The 5gδ level of NaH¹¹⁺ at R = 5 bohr

An electron in ℝ³ has H = −½Δ − 11/r_A − 1/r_B in atomic units, with A and B fixed 5 apart. In ξ = (r_A+r_B)/5 and η = (r_B−r_A)/5, 5gδ has axial angular momentum m = 2, no node in ξ and 2 nodes in η. We enclose the 5gδ eigenvalue E.

Bounds are rounded outwards (lower ones down, upper ones up). Gaps and percentages come from the printed numbers, unless stated otherwise.

At R = 0 the level is the 5g state of charge 12, at −72/25. 3dδ, 4fδ and 5gδ never cross, so at large R they end at −121/18 (n = 3 on A), −121/32 (n = 4 on A) and −121/50 (n = 5 on A), 5gδ with parabolic numbers n₁ = 0, n₂ = 2. The multipole series −121/50 − 1/R − 15/(11R²) estimates −2.675, without proof.

With E = −(2/25)p², 2r_Ar_B(H−E) splits into
X = −∂(ξ²−1)∂ + 4/(ξ²−1) + p²(ξ²−1) − 60ξ on ξ > 1 and Y = −∂(1−η²)∂ + 4/(1−η²) + p²(1−η²) − 50η on |η| < 1.
Let α be X's lowest eigenvalue, and β Y's third. Both grow with p, and they cancel at the p of 5gδ. So any p and λ with α ≥ λ ≥ −β prove E ≥ −(2/25)p², and the reverse inequalities prove the reverse.

For a lower bound take p = 5.82 and λ = −39.2, and put ν = 60/2p = 500/97 and x = 11.64(ξ−1). Expand in Laguerre functions, f = x e^(−x/2) Σ cₖLₖ⁽²⁾(x), whose squared norms go as the binomials C(k+2,2). X is the diagonal 23.28(k+3/2) − ν(ν−1) − 60, plus D†D with D = x d/dx + x/2 − 403/97, minus 23.28/(x+23.28). D†D is a sum of squares that link neighbouring k. The last term is −1 plus more squares, since f²x/(x+23.28) is the minimum of (f−d)² + xd²/23.28 over a second series d with coefficients dₖ. Dropping the squares that reach k ≥ 2 can only lower X + 39.2. It leaves a diagonal tail ≥ 38.2 and this form, exact in the proof and rounded here:
−8.296c₀² + 44.95c₁² + (3.155c₀ + 3c₁)² + (c₀ − d₀)² + 3(c₁ − d₁)² + 0.1289(d₀ − d₁)².
Gaussian elimination, here and below on the exact form, gives the pivots 1.13 (d₀), 1.77 (c₀), 3.11 (d₁), 4.52 (c₁). Each negative one counts an eigenvalue under λ, and with no negative pivot, α ≥ −39.2.

On series Σ (2l+1)uₗPₗ⁽²⁾(η) of associated Legendre functions, Y − 39.2 has the form Σ C(l+2,4)[(2l+1)(l²+l−89.2)uₗ² + 50(l+3)(uₗ−uₗ₊₁)² + 33.8724(l+3)(l+4)(uₗ−uₗ₊₂)²/(2l+3)]. Dropping the squares that reach l ≥ 12 leaves a tail ≥ 66.8 and this symmetric 10×10 band matrix:
l | diagonal | to l+1 | to l+2 | pivot
2 | −20.83 | −250 | −145.2 | −20.8
3 | −161.6 | −1500 | −790.4 | 2838
4 | 139.8 | −5250 | −2587 | 1131
5 | 3814 | −14000 | −6566 | −20160
6 | 19361 | −31500 | −14226 | 46604
7 | 65934 | −63000 | −27616 | 56644
8 | 180740 | −115500 | −49418 | 89781
9 | 429168 | −198000 | −83036 | 166263
10 | 785384 | −321750 | – | 285387
11 | 1.109×10⁶ | – | – | 319980
With 2 negative pivots, β ≥ 39.2 and E ≥ −(2/25)(5.82)² ≥ −2.710.

For an upper bound keep every square, but set the coefficients with k ≥ 2 or l ≥ 12 to zero, which can only raise α and β. At p = 5.75, λ = −39.3 and ν = 120/23, X + 39.3 gives
−9.204c₀² + 41.39c₁² + (3.217c₀ + 3c₁)² + 3(2.217c₁)² + (c₀ − d₀)² + 3(c₁ − d₁)² + 0.1304(d₀ − d₁)² + 0.5217d₁²,
which is about −3.2 at (d₀, c₀, d₁, c₁) = (5, 6, −1, −1), so α < −39.3. Y − 39.3 gives Σ C(l+2,4)[(2l+1)(l²+l−89.3)uₗ² + 50(l+3)(uₗ−uₗ₊₁)² + 33.0625(l+3)(l+4)(uₗ−uₗ₊₂)²/(2l+3)]:
l | diagonal | to l+1 | to l+2 | pivot
2 | −24.80 | −250 | −141.7 | −24.8
3 | −184.0 | −1500 | −771.5 | 2336
4 | 60.97 | −5250 | −2525 | 868
5 | 3600 | −14000 | −6409 | −28688
6 | 18868 | −31500 | −13886 | 41524
7 | 64928 | −63000 | −26956 | 51373
8 | 178862 | −115500 | −48236 | 75144
9 | 425895 | −198000 | −81050 | 100497
10 | 912667 | −321750 | – | 8868
11 | 1.804×10⁶ | – | – | −3.37×10⁷
With 3 negative pivots, β < 39.3 and E < −2.645.

Keeping N Laguerre and L Legendre terms, and tuning p, gives these bounds on E. The spreads are the distances between the two bounds on α, and on β, at the true p.
N | L | α spread | β spread | lower | upper | gap/(−E) | time
0 | 0 | – | – | −19.2 | none | – | 6 ms
2 | 4 | 0.4 | 50 | −8.01 | −1.91 | 229% | 9 ms
2 | 6 | 0.4 | 23 | −4.87 | −2.39 | 93% | 10 ms
2 | 8 | 0.4 | 6 | −2.99 | −2.62 | 14% | 10 ms
2 | 10 | 0.4 | 0.3 | −2.693 | −2.658 | 1.3% | 10 ms
3 | 12 | 0.002 | 0.005 | −2.66296 | −2.66264 | 0.012% | 10 ms
4 | 14 | 2×10⁻⁷ | 3×10⁻⁵ | −2.6626753 | −2.6626737 | 6.0×10⁻⁵% | 10 ms
4 | 16 | 2×10⁻⁷ | 9×10⁻⁸ | −2.662673835 | −2.662673821 | 5.3×10⁻⁷% | 10 ms
The first row, with no squares, solves 6p + 30/p − 900/p² = 91. With long cuts but one whole group of squares omitted, the bound is −6.10 without p²(1−η²) (129% too low), −5.56 without 50(1−η) (109% too low), −3.05 without D†D (15% too low) and −2.6700 without the differences of the dₖ (0.28% too low). The estimate −2.675 was 0.46% too low.

Uncertified, the eigenfunctions of X and Y for 5gδ have ⟨ξ⟩ = 1.348, ⟨ξ²⟩ = 1.854, ⟨η⟩ = 0.378 and ⟨η²⟩ = 0.279. So ⟨1/r_A⟩ = (2/5)(1.348 + 0.378)/(1.854 − 0.279) = 0.438, ⟨1/r_B⟩ = (2/5)(1.348 − 0.378)/(1.854 − 0.279) = 0.246. Their unrounded values give ⟨−½Δ⟩ = 2.41 and, by the virial theorem, dE/dR = 0.051.

Changing the number of ξ nodes from 0, cuts that reach a gap of 0.01% before rounding give:
level | ξ, η nodes | p | N | L | E
5gδ | 0, 2 | 5.8 | 3 | 13 | [−2.6628, −2.6626]
6gδ | 1, 2 | 4.8 | 5 | 12 | [−1.8755, −1.8754]
7gδ | 2, 2 | 4.2 | 6 | 11 | [−1.3916, −1.3914]
8gδ | 3, 2 | 3.7 | 7 | 11 | [−1.0731, −1.0729]
9gδ | 4, 2 | 3.3 | 8 | 11 | [−0.85246, −0.85243]
Written as −144/(2(n−δ)²), their midpoints have the quantum defects δ ≈ −0.200, −0.196, −0.193, −0.192 and −0.190.